Sum-rule bounds on the Van Vleck susceptibility of AlSe⁻

AlSe⁻ has a bond of 2.25 Å, with z pointing from Al to Se. Ĥ is the Coulomb Hamiltonian of 8 electrons (40 more are frozen) in 8 orbitals: 11σ² 5π⁴ 12σ² of Hartree–Fock (RHF) in aug-cc-pVDZ, and the 4 virtual combinations spanning their coupled response to a magnetic field along x. Its rounded integrals define a finite-basis problem, not the continuum one. Energies are in Eh, with totals counted from E(RHF) = −2641.821 Eh. The Fock levels are 11σ −0.253, 5π −0.129 (90% on Se), 12σ −0.103 (65% on Al), v₁ 0.210, v₂ 0.478, v₃ 0.520 and v₄ 0.614. Percentages are uncertified weights of orbitals on atoms and, below, of vectors in excitations i → a of the RHF determinant (only the largest are listed).

ψ is the lowest of 480 ¹A₁ states (in C₂v). An excited state n, at ω above it, has strength s = |⟨n|L_x|ψ⟩|², with the electrons' angular momentum taken about the centre of nuclear charge. Bound ξ_xx = ½Σs/ω in atomic units, from the sums m_k = Σsωᵏ, which are expectation values in ψ, and a sharp floor under ω. Bounds are rounded outwards. Widths are taken from the printed bounds; other table entries, intermediate steps and diagnostics use unrounded values.

L_x takes ψ into 444 excited ¹B₂ states, as 72% 12σ → v₁, 11% 5π → v₃ and 6.6% 5π → v₄. The lowest (94% 12σ → v₁) has ω ≥ Δ = 0.140. Both ψ and Δ come from an untimed diagonalization, and are then verified. The sums are m₀ = 5.17354, m₁ = 1.22836, m₂ = 0.432893 and m₃ = 0.207381. Putting every ω at Δ gives Unsöld's ξ_xx ≤ ½m₀/Δ = 2.5868/0.140 ≈ 18.5. The mean is a₁ = m₁/m₀ = 0.23743, so by convexity ξ_xx ≥ 2.5868/0.23743 ≈ 10.8. With the variance b₁² = m₂/m₀ − a₁² ≈ 0.027301, the worst case is a 2×2 matrix with elements a₁, b₁ and a* that has one level at Δ. That needs a* = 0.140 + 0.027301/(0.23743 − 0.140) ≈ 0.4202, so ξ_xx ≤ 2.5868/(0.23743 − 0.027301/0.4202) ≈ 15.0. From m₃ the true element is a₂ ≈ 0.5031, and 2.5868/(0.23743 − 0.027301/0.5031) ≈ 14.12 is a lower bound again. In general the sums through m_2k fix k Lanczos steps, and ξ_xx = ½m₀/(a₁ − b₁²/(a₂ − b₂²/…)). As the derivatives of 1/ω alternate in sign, this is too low when cut off after a_k (Gauss), and too high when closed by the a* that puts a pole at Δ (Radau):
k | a_k | b_k | a* | ξ_xx ≥ | ≤ | width/middle
1 | 0.2374 | 0.1652 | 0.4202 | 10.8 | 15.0 | 33%
2 | 0.5031 | 0.1888 | 0.5698 | 14.12 | 14.75 | 4.4%
3 | 0.8678 | 0.3981 | 0.6719 | 14.50 | 14.68 | 1.2%
4 | 0.9225 | 0.4578 | 0.9763 | 14.612 | 14.660 | 0.33%
5 | 1.223 | 0.3676 | 0.6883 | 14.6469 | 14.6561 | 0.063%
6 | 1.429 | 0.7380 | 0.8757 | 14.6508 | 14.6545 | 0.025%

The 6 steps take 2 ms. At k = 2, Gauss puts the rounded strengths 4.208 at 0.158 and 0.966 at 0.582, and Radau 3.657 at 0.140, 1.272 at 0.418 and 0.245 at 0.752. The uncertified spectrum's main lines are 3.56 at 0.140 (94% 12σ → v₁), 0.518 at 0.307 (62% 11σ → v₁) and 0.404 at 0.588 (34% 11σ → v₂). Radau's pole at Δ gives 89% of its bound, and the real level 86% of ξ_xx. The upper side has 14% of the unrounded slack.

For comparison, coupled Hartree–Fock with all electrons and all of aug-cc-pVDZ gives ξ_xx = 17.3 (uncertified).